Casimir bounds for a Heisenberg magnet on a graph of five sites and five bonds

Site i has spin sᵢ and spin vector Sᵢ (ħ = 1). Enclose the lowest eigenvalue E₀ of
  (a) H = S₁·S₂ + S₁·S₃ + S₂·S₄ + S₃·S₄ + 2S₄·S₅, with all spins 1/2
  (b) H = S₁·S₂ + S₁·S₃ + S₂·S₄ + S₃·S₄ + S₄·S₅, with all spins 3/2
  (c) H = 2S₁·S₂ + 2S₁·S₃ + 2S₂·S₄ − S₃·S₄ − S₄·S₅, with all spins 1/2

Bounds are rounded outwards (lower ones down, upper ones up). Percentages come from the rounded numbers as printed.

(a) Giving each term its own lowest eigenvalue, E₀ ≥ −9/2. Larger blocks can do better, and the addition of angular momenta solves some of them.

If the spins of two groups of sites add up to p ≥ q, the scalar product of their spin vectors is at least −q(p + 1). Allowing stars (a site with some of its neighbours), write H as the sum of the left sides in
  S₄·S₅ ≥ −(1/2)·(3/2) = −3/4
  S₁·(S₂ + S₃) ≥ −(1/2)·2 = −1
  S₄·(S₂ + S₃ + S₅) ≥ −(1/2)·(5/2) = −5/4
The shared terms add up: 1 + 1 = 2 for S₄·S₅. So E₀ ≥ −3. Allowing bipartite blocks (two groups with every bond between them) gains nothing.

For an upper bound, take −4a + 5b − 2c − d, where a = (1,2)(3,4), b = (1,3)(4,5), c = (1,5)(2,3), d = (2,4)(3,5) are products of singlets (↑↓ − ↓↑)/√2, with the free spin up. Between two of them, Sᵢ·Sⱼ is −3/4 or 3/4 times the overlap if their bonds link i to j in an odd or even number of steps, and otherwise 0. So
  ⟨a|H|a⟩ = (3/4)(−1 − 1) = −3/2
  ⟨a|b⟩ = −1/4, ⟨a|H|b⟩ = (−3/16)(−1 − 1 − 1 − 1 − 2) = 9/8
  ⟨a|c⟩ = −1/4, ⟨a|H|c⟩ = (−3/16)(−1 + 1 + 1 − 1 + 2) = −3/8
  ⟨a|d⟩ = −1/4, ⟨a|H|d⟩ = (−3/16)(−1 − 1 − 1 − 1 + 2) = 3/8
  ⟨b|H|b⟩ = (3/4)(−1 − 2) = −9/4
  ⟨b|c⟩ = 1/4, ⟨b|H|c⟩ = (3/16)(1 − 1 + 1 − 1 − 2) = −3/8
  ⟨b|d⟩ = 1/4, ⟨b|H|d⟩ = (3/16)(1 − 1 − 1 + 1 − 2) = −3/8
  ⟨c|H|c⟩ = (3/4)(0) = 0
  ⟨c|d⟩ = 1/4, ⟨c|H|d⟩ = (3/16)(−1 + 1 − 1 + 1 − 2) = −3/8
  ⟨d|H|d⟩ = (3/4)(−1) = −3/4
and ⟨H⟩ = [16·(−3/2) − 40·(9/8) + 16·(−3/8) + 8·(3/8) + 25·(−9/4) − 20·(−3/8) − 10·(−3/8) + 4·(−3/8) − 3/4]/[16 − 40·(−1/4) + 16·(−1/4) + 8·(−1/4) + 25 − 20·(1/4) − 10·(1/4) + 4 + 4·(1/4) + 1] = −159/58 ≤ −2.7413.

Hence −3 ≤ E₀ ≤ −2.7413, a gap of 9.4% of the trial energy's depth below the spectrum's mean (at 0). Numerically (uncertified) E₀ ≈ −2.7470, so the lower bound has 98% of the slack.

(b) Term by term, E₀ ≥ −75/4.

Allowing stars, write H as the sum of the left sides in
  S₁·(S₂ + S₃) ≥ −(3/2)·4 = −6
  S₄·(S₂ + S₃ + S₅) ≥ −(3/2)·(11/2) = −33/4
So E₀ ≥ −57/4 = −14.25. Allowing bipartite blocks gains nothing.

For an upper bound, take the state with
  S₂ + S₃ + S₅ (spin 9/2) and S₁ + S₄ (spin 3) coupled to spin 3/2 up, with scalar product −33/2 and ⟨S₁ᶻ⟩ = ⟨S₄ᶻ⟩ = −9/10, ⟨S₂ᶻ⟩ = ⟨S₃ᶻ⟩ = ⟨S₅ᶻ⟩ = 11/10
In a group of sites at its largest spin p, Sᵢ acts as sᵢ/p times the group's spin, and an inner bond gives sᵢsⱼ. The moments follow from a rule: if spins p and q are coupled to total spin S with Sᶻ = S, the first has the mean z component [S(S+1) + p(p+1) − q(q+1)]/(2S + 2). This gives ⟨H⟩ = −11/4 − 11/4 − 11/4 − 11/4 − 11/4 = −55/4 = −13.75.

Hence −14.25 ≤ E₀ ≤ −13.75, a gap of 3.6% of the trial energy's depth below the spectrum's mean (at 0). Numerically E₀ ≈ −14.0367, so the upper bound has 57% of the slack.

(c) Term by term, E₀ ≥ −5.

Allowing stars, write H as the sum of the left sides in
  −S₃·S₄ ≥ −1/4
  −S₄·S₅ ≥ −1/4
  2S₂·S₄ ≥ −2·(1/2)·(3/2) = −3/2
  2S₁·(S₂ + S₃) ≥ −2·(1/2)·2 = −2
So E₀ ≥ −4. Allowing bipartite blocks gains nothing.

For an upper bound, take a + 5b + c, where a = (1,3)(2,5), b = (1,3)(2,4), c = (1,2)(3,5). Between two of them, Sᵢ·Sⱼ is −3/4 or 3/4 times the overlap if their bonds link i to j in an odd or even number of steps, and otherwise 0. So
  ⟨a|H|a⟩ = (3/4)(−2) = −3/2
  ⟨a|b⟩ = 1/2, ⟨a|H|b⟩ = (3/8)(−2 − 2 − 1) = −15/8
  ⟨a|c⟩ = 1/2, ⟨a|H|c⟩ = (3/8)(−2 − 2) = −3/2
  ⟨b|H|b⟩ = (3/4)(−2 − 2) = −3
  ⟨b|c⟩ = 1/4, ⟨b|H|c⟩ = (3/16)(−2 − 2 − 2 + 1 − 1) = −9/8
  ⟨c|H|c⟩ = (3/4)(−2) = −3/2
and ⟨H⟩ = [−3/2 + 10·(−15/8) + 2·(−3/2) + 25·(−3) + 10·(−9/8) − 3/2]/[1 + 10·(1/2) + 2·(1/2) + 25 + 10·(1/4) + 1] = −222/71 ≤ −3.1267.

Hence −4 ≤ E₀ ≤ −3.1267, a gap of 28% of the trial energy's depth below the spectrum's mean (at 0). Numerically E₀ ≈ −3.1425, so the lower bound has 98% of the slack.